Diffusion coefficient of an exclusion process with neighbour-dependent hopping

Each site of an infinite chain is empty (0) or holds a particle (1). Strings of adjacent sites change at these rates:
0100 ⇌ 0010: 10 both ways
0101 ⇌ 0011: 1 both ways
1100 ⇌ 1010: 1 both ways
1101 ⇌ 1011: 2 both ways
In equilibrium the sites are independent, and 0, 1 have probabilities 1/2, 1/2. Particles are conserved, so there is no gap: if nothing else is conserved, hydrodynamics predicts that a wave of small wave number k relaxes at the rate Dk². Bound the Green–Kubo coefficient D.

Bounds are rounded outwards (lower ones down, upper ones up). Percentages come from the printed bounds, and the one after “at least” is rounded down.

The density is 1/2, and the particle number's variance per site is χ = 1/4. By the Varadhan–Spohn formula, Dχ is the infimum of ΣPc(d + δG)². The sum is over the forward moves, of probability P, rate c and particle displacement d, and δG is the change in any weighted count G of local patterns. G = 0 gives Dχ ≤ (1/16)(10) + (1/16) + (1/16) + (1/16)(2) = 7/8, so D ≤ 7/2.

Upper bounds. Let N count a pattern, with * for any site. Scaling one count optimally removes b²/A, where b = ΣPc·d·δG and A = ΣPc·δG². For G = N(1*11) − N(11*1), the flux Pc splits by (d, δG) as (1, −1): 9/128, (1, 0): 15/32, (1, 1): 37/128, (1, 2): 3/64. The distinct gains from a pattern of up to 4 sites that contains no 0, alone or less its mirror image:
G | b | A | D ≤
N(1*11) | 5/32 | 17/64 | 3.133
N(1*11) − N(11*1) | 5/16 | 35/64 | 2.786

Lower bounds. Take other reversible rates a, of either sign, on the same moves, such that forward minus backward rates in a window equal h(window less its last site) − h(window less its first). Then ΣPa·δG = 0 for every G, and Cauchy–Schwarz gives Dχ ≥ (ΣPad)²/Σ(Pa²/c).
With each rule padded to 4 sites, take a = 5 for 0100→0010, 3 for 0101→0011, 3 for 1100→1010, 1 for 1101→1011. Then h = 5[*1*] − 2[*11] + 2[1*1] − 2[11*], where brackets test a pattern. So Dχ ≥ (3/4)²/(21/16), and D ≥ 12/7.
With each rule padded to 6 sites, take a = 25 for 001000→000100, 20 for 001001→000101, 20 for 101000→100100, 15 for 101001→100101, 8 for 001010→000110, 12 for 001011→000111, 3 for 101010→100110, 7 for 101011→100111, 8 for 011000→010100, 3 for 011001→010101, 12 for 111000→110100, 7 for 111001→110101, 4 for 011011→010111, 4 for 111010→110110, 8 for 111011→110111, and otherwise 0. Then h = 25[**1**] − 5[**1*1] − 17[**11*] + 9[**111] + 5[*1**1] + 12[*1*1*] − 9[*1*11] − 17[*11**] + 9[*111*] + 5[1**1*] − 5[1*1**] − 9[11*1*] + 9[111**]. So Dχ ≥ (39/16)²/(745/64), and D ≥ 2.041.

Optimizing over all patterns, or all such rates, within a window:
sites | independent choices of a | D ≥ | D ≤ | seconds
2 | – | – | 3.500 | <0.01
3 | – | – | 3.500 | <0.01
4 | 2 | 1.714 | 2.786 | <0.01
5 | – | – | 2.640 | 0.01
6 | 4 | 2.042 | 2.551 | 0.04
7 | – | – | 2.516 | 0.2
8 | 10 | 2.297 | 2.497 | 0.7
10 | 32 | 2.379 | – | 1

So 2.379 ≤ D ≤ 2.497, a width of 4.7% of the upper bound. The uncorrelated estimate G = 0 is too high by at least 40%. With the same rates at other densities (a on 8 sites, G on 7):
density | bound from G = 0 | D ≥ | D ≤
1/10 | 8.300 | 8.073 | 8.137
1/4 | 6.125 | 5.214 | 5.452
3/4 | 2.125 | 1.667 | 1.707
9/10 | 1.900 | 1.816 | 1.821